The bottom of a frustrated band on an infinite decorated chain of four sites per cell

The operator cᵢ† puts a particle on site i. H is the sum of h over all shifts of the site numbers by multiples of 4. Enclose the lowest one-particle energy E₀ for
  (a) h = (−c₁†c₂ − 2c₁†c₄ + 2c₂†c₄ − c₂†c₅ + 2c₂†c₆ + 2c₂†c₇ − 2c₃†c₄ + 2c₄†c₅ + h.c.) + 2c₂†c₂ + c₄†c₄
  (b) h = (c₁†c₂ + c₁†c₄ + c₂†c₄ + c₂†c₅ + c₂†c₆ − c₂†c₇ − c₃†c₄ + c₄†c₅ + h.c.) − c₂†c₂ + 2c₃†c₃
  (c) h = (c₁†c₂ + 2c₁†c₄ + 2c₂†c₄ + c₂†c₅ + 2c₂†c₆ + 2c₂†c₇ + c₃†c₄ + 2c₄†c₅ + h.c.) + 2c₃†c₃ + 2c₄†c₄
  (d) h = (−2c₁†c₂ − c₁†c₄ − 2c₂†c₄ − 2c₂†c₅ + c₂†c₆ − c₂†c₇ − c₃†c₄ − 2c₄†c₅ + h.c.) + 2c₁†c₁ − c₂†c₂ + 2c₃†c₃ − c₄†c₄

Bounds are rounded outwards (lower ones down, upper ones up). Percentages come from the rounded numbers as printed.

(a) For amplitudes that gain a phase z = exp(ik) per cell, H becomes
  [0, −1 − z⁻¹, 0, −2 + 2z⁻¹]
  [−1 − z, 2 + 2z + 2z⁻¹, 2z, 2]
  [0, 2z⁻¹, 0, −2]
  [−2 + 2z, 2, −2, 1]
Making every hopping negative can only lower E₀, as replacing ψ by |ψ| shows. The least ratio Hψ/ψ of any positive ψ is then a lower bound (Barta). With all hoppings negative and z = 1, (6, 7, 4, 6) goes to (−38, −46, −26, −40), so E₀ ≥ −20/3 ≥ −6.67.

With the true signs, and x = cos k in [−1, 1], the leading minors of H + 4.4 are
  4.4
  15.6x + 26.16 ≥ 10.56, least at x = −1
  68.64x + 97.504 ≥ 28.864, least at x = −1
  108.8x² + 290.336x + 183.1616 ≥ 1.6256, least at x = −1
The last is never negative and the others are positive, so by Sylvester's criterion E₀ ≥ −4.4. But det(H + 4.3) = 105.6x² + 263.928x + 153.6011 is −4.7269 at x = −1, so a level lies below −4.3.

Hence −4.4 ≤ E₀ ≤ −4.3, a gap of 2.0% of the upper bound's depth below the spectrum's mean (at 3/4). Numerically (uncertified) E₀ ≈ −4.3764, so the upper bound has 76% of the slack.

(b) Now H(z) is
  [0, 1 + z⁻¹, 0, 1 + z⁻¹]
  [1 + z, −1 + z + z⁻¹, −z, 1]
  [0, −z⁻¹, 2, −1]
  [1 + z, 1, −1, 0]
With all hoppings negative and z = 1, (5, 8, 2, 4) goes to (−24, −40, −8, −20), so E₀ ≥ −5.

With the true signs, the leading minors of H + 3.6 are
  3.6
  5.2x + 7.36 ≥ 2.16, least at x = −1
  29.12x + 37.616 ≥ 8.496, least at x = −1
  −26.4x² + 75.712x + 103.1776 ≥ 1.0656, least at x = −1
So E₀ ≥ −3.6. But det(H + 3.5) = −26x² + 68.75x + 88.1875 is −6.5625 at x = −1, so a level lies below −3.5.

Hence −3.6 ≤ E₀ ≤ −3.5, a gap of 2.7% of the upper bound's depth below the spectrum's mean (at 1/4). Numerically E₀ ≈ −3.5869, so the upper bound has 87% of the slack.

(c) Now H(z) is
  [0, 1 + z⁻¹, 0, 2 + 2z⁻¹]
  [1 + z, 2z + 2z⁻¹, 2z, 2]
  [0, 2z⁻¹, 2, 1]
  [2 + 2z, 2, 1, 2]
With all hoppings negative and z = 1, (6, 9, 3, 5) goes to (−38, −64, −17, −35), so E₀ ≥ −64/9 ≥ −7.12.

With the true signs, the leading minors of H + 5.3 are
  5.3
  19.2x + 26.09 ≥ 6.89, least at x = −1
  140.16x + 169.257 ≥ 29.097, least at x = −1
  −249.6x² + 636.048x + 894.0061 ≥ 8.3581, least at x = −1
So E₀ ≥ −5.3. But det(H + 5.2) = −246.4x² + 598.672x + 821.1936 is −23.8784 at x = −1, so a level lies below −5.2.

Hence −5.3 ≤ E₀ ≤ −5.2, a gap of 1.6% of the upper bound's depth below the spectrum's mean (at 1). Numerically E₀ ≈ −5.2749, so the upper bound has 75% of the slack.

(d) Now H(z) is
  [2, −2 − 2z⁻¹, 0, −1 − 2z⁻¹]
  [−2 − 2z, −1 + z + z⁻¹, −z, −2]
  [0, −z⁻¹, 2, −1]
  [−1 − 2z, −2, −1, −1]
With all hoppings negative and z = 1, (6, 9, 2, 6) goes to (−42, −65, −11, −44), so E₀ ≥ −22/3 ≥ −7.34.

With the true signs, the leading minors of H + 5.6 are
  7.6
  7.2x + 26.96 ≥ 19.76, least at x = −1
  54.72x + 197.296 ≥ 142.576, least at x = −1
  −76.8x² − 192.128x + 301.3616 ≥ 32.4336, least at x = 1
So E₀ ≥ −5.6. But det(H + 5.5) = −76x² − 198.75x + 244.8125 is −29.9375 at x = 1, so a level lies below −5.5.

Hence −5.6 ≤ E₀ ≤ −5.5, a gap of 1.7% of the upper bound's depth below the spectrum's mean (at 1/2). Numerically E₀ ≈ −5.5489, so the lower bound has 51% of the slack.